Zero-point energy of ³¹P₂ from local energies

The ¹Σ⁺ state of ³¹P₂, not rotating, is modelled in cm⁻¹ on the whole line by

H = −3.146 d²/dx² + V, V = 47920y² + 2600y³ + 1000y⁴, y = 1 − e⁻ˣ < 1.

Here x = 1.7(r − 1.908) for a bond length r in Å, and the reduced mass 15.487 u gives the kinetic coefficient K = 3.146. V was fitted to CCSD(T)/def2-TZVPP energies from 1.70 to 2.16 Å (rms error 0.5 cm⁻¹ about its unrounded minimum) and made to keep a single well outside that range; the rounded numbers define H.

Enclose the lowest eigenvalue E₀, and test the spectroscopic formulas for ³¹P₂ against it. All claims are about this model, not about experiment.

Bounds, including any figure marked "at least", are rounded outwards (lower ones down, upper ones up). Slacks and percentages come from the printed numbers.

Expanding, V = 47920(x² − 0.9457x³ + 0.5228x⁴ + …). Perturbation theory then gives levels Y₀₀ + ωₑ(v + ½) − ωₑxₑ(v + ½)², with ωₑ = 2√(3.146·47920) = 776.5470237, ωₑxₑ = 2.8088491 and Dunham's constant Y₀₀ = 0.0012566.

A Morse curve D(y − η)² has levels (2v + 1)√(KD)(1 − η) − K(v + ½)². With D = 46248 and η = −0.00026, V minus that curve is about −0.003126 − 24.05y + 1672y² + 2600y³ + 1000y⁴, which is at least −0.089 (lowest at y = 0.007). So

E₀ ≥ √(3.146·46248)·1.00026 − 3.146/4 − 0.089 ≥ 380.66.

For A = d/dx + W(y), H = K A†A + U with U = V − KW² + K(1 − y)dW/dy, so E₀ ≥ min U. A linear W repeats the Morse comparison. A term wy² in W would cancel the 2600y³ at w ≈ 3.35, and keeps U bounded below for |w| < √(1000/3.146) = 17.8. Take

W = −0.47288 + 123.414y + 3.346y²,
U ≈ 387.5569 − 0.006214y − 7.872y² + 1.761y³ + 964.8y⁴.

U has minima 387.5408 at y = −0.064 and 387.5410 at y = 0.063, so E₀ ≥ 387.540. That removes 99.5% of the Morse bound's slack. It is still 0.032 under the best upper bound below, 387.5724695. In an uncertified grid solution the discarded K⟨A†A⟩ accounts for under 10⁻⁵ cm⁻¹, and the rest is the mean of U above the bound.

From above, take φ = exp(−122.94x − 123.4e⁻ˣ). Integrating by parts, 246.8⟨yⁿ⁺¹⟩ = (0.92 − n)⟨yⁿ⟩ + n⟨yⁿ⁻¹⟩, so ⟨y⟩ = 0.003728, ⟨y²⟩ = 0.0040506555, ⟨y³⟩ = 1.248×10⁻⁵ and ⟨y⁴⟩ = 4.913×10⁻⁵. The kinetic energy is 3.146·122.94/2, and

E₀ ≤ ⟨H⟩ ≈ 193.38462 + 194.10741 + 0.03245 + 0.04913, at most 387.5737.

The local energy Hφ/φ ≈ 387.551 − 31.06y + 14.1y² + 2600y³ + 1000y⁴ has variance σ² = 2.6390. Also V ≥ 46200y², which puts E₁ above 1136. Temple's inequality, E₀ ≥ ⟨H⟩ − σ²/(E₁ − ⟨H⟩), then lowers ⟨H⟩ by 2.6390/(1136 − 387.5737) ≈ 0.00353, to E₀ ≥ 387.5700.

Now multiply φ by a polynomial F(y). Any positive ψ gives Barta's bound E₀ ≥ min Hψ/ψ, which is the factorization with W = −ψ′/ψ; a linear program chooses F for it. Temple's bound uses the F of lowest energy (Ritz's). Each slack is the distance below 387.5724695, relative to the anharmonic shift |E₀ − ωₑ/2| = 0.701.

degree ≤ | Barta | slack | Temple | slack | Ritz (upper) | time
0 | −4318.20 | 671000% | 387.5700 | 0.35% | 387.5737 | 300 ms
2 | 286.65 | 14400% | 387.5700 | 0.35% | 387.5737 | 400 ms
4 | 387.44 | 19% | 387.5724677 | 0.00026% | 387.5724699 | 500 ms
6 | 387.5682 | 0.61% | 387.5724694 | 1.4×10⁻⁵% | 387.5724695 | 700 ms
8 | 387.572421 | 0.0069% | 387.5724694 | 1.4×10⁻⁵% | 387.5724695 | 1.4 s

Barta's certificate for degree ≤ 6 is F = 1 + 0.012961y − 0.0023y² − 1.1156y³ − 1.171y⁴ − 0.768y⁵ + 2.05y⁶. Its local energy dips to 387.56830 at y = −0.126, 387.56828 at y = −0.010, 387.56827 at y = 0.097 and 3971 at y = 1.000, while φ has an rms width of 0.064 in y. Sturm's theorem shows that neither F nor (H − 387.5682)(Fφ)/φ has a root with y ≤ 1.

Barta's bound passes Temple's for φ alone at degree 8. For ³¹P₂ the best enclosure is 387.5724694 ≤ E₀ ≤ 387.5724695 cm⁻¹. Hence ωₑ/2 = 388.274 is too high by at least 0.70, ωₑ/2 − ωₑxₑ/4 = 387.57130 is too low by at least 0.0011 and ωₑ/2 − ωₑxₑ/4 + Y₀₀ = 387.5725562 is too high by at least 8.6×10⁻⁵.

Gaps and ratios use the printed bounds unless stated. Intermediate decimals and uncertified values are each rounded from full precision. The final lower bound is the table's at degree 6, and the worked certificates are lower rungs.